Making a bootstrap see the offset charge of a Cooper-pair box with Josephson energy −3 cos φ + 0.5 sin 3φ − 3 sin 4φ

An island has H = 4(n − g)² + V in units of e²/2C, with V = −3 cos φ + 0.5 sin 3φ − 3 sin 4φ and offset charge g = 0.3. The phase has period 2π, and n = −i d/dφ counts Cooper pairs, with no cut-off. Bound the ground energy E₀.

Bounds, including those on the charging energy, ε and the shift, are rounded outwards (lower ones down, upper ones up). Gaps and percentages come from the printed numbers.

The charging energy is 4n² − 2.4n + 0.36. With u = exp(iφ), n − g has the same commutators as n, so squares alone can't prove more than the ground energy at g = 0. But charges are integers, which makes P = n(n − 1) nonnegative.

Subtracting
  0.2n(n − 1)
leaves the charging energy 3.8n² − 2.2n + 0.36, which is at least 0.0415 for all real n. Its offset can only raise the energy, so E₀ ≥ 0.0415 + min ε, where ε is the local energy of any exp F under 3.8n² + V. Take
  F = 0.51 cos φ + 0.01 sin 3φ + 0.04 sin 4φ
  ∂F = −0.51 sin φ + 0.03 cos 3φ + 0.16 cos 4φ
  ε = −0.54454 − 1.08024 cos φ + 0.49419 cos 2φ − 0.05814 sin 2φ + 0.53192 sin 3φ − 0.50986 sin 4φ + 0.31008 sin 5φ − 0.00171 cos 6φ − 0.01824 cos 7φ − 0.04864 cos 8φ
A sum of squares proves ε ≥ −1.48, so E₀ ≥ −1.4385.

Level L imposes ⟨O†O⟩ ≥ 0 on products of up to L of V's exponentials, or up to L − 1 and one charge, and ⟨O†PO⟩ ≥ 0 on products of up to L − 1. The duals are checked exactly. The gap is the distance to the best upper bound, relative to the shift E₀(g) − E₀(0) ≈ 0.127.

L | free moments | lower bound without P | with P | gap | seconds
1 | 24 | −1.36 | −1.35 | 3.8 | 0.03
2 | 74 | −0.9962 | −0.8840 | 0.12 | 0.4
3 | 122 | −0.9958562 | −0.8692966 | 2.5×10⁻⁵ | 3
4 | 170 | −0.99585594 | −0.86929349 | 1.6×10⁻⁷ | 14

A trial state with |n| ≤ 30 gives E₀ ≤ −0.86929347. At g = 0, the last bound without P and a similar trial state put E₀(0) in [−0.99585594, −0.99585593], so the shift lies in [0.12656244, 0.12656247]. At level 2 the heaviest term with P is about 1.0 O†PO, with O ≈ 1 + 0.8i − 0.1u − 0.1iu − 0.2u⁻¹ − 0.2iu⁻¹, rounded to tenths and without any smaller terms.

kept at level 2 (selected cases) | lower bound | part of the full gain
no P | −0.9962 | 0%
only ⟨P⟩ ≥ 0 | −0.9914 | 4.3%
everything | −0.8840 | 100%

The last optimum without P has ⟨n⟩ = g and ⟨n(n − 1)⟩ = −0.028, which no integer charge allows.

As the offset varies:

g | E₀, from level 2 and a trial state
0.1 | [−0.9864, −0.9787]
0.2 | [−0.945, −0.931]
0.4 | [−0.829, −0.813]
0.5 | [−0.805, −0.791]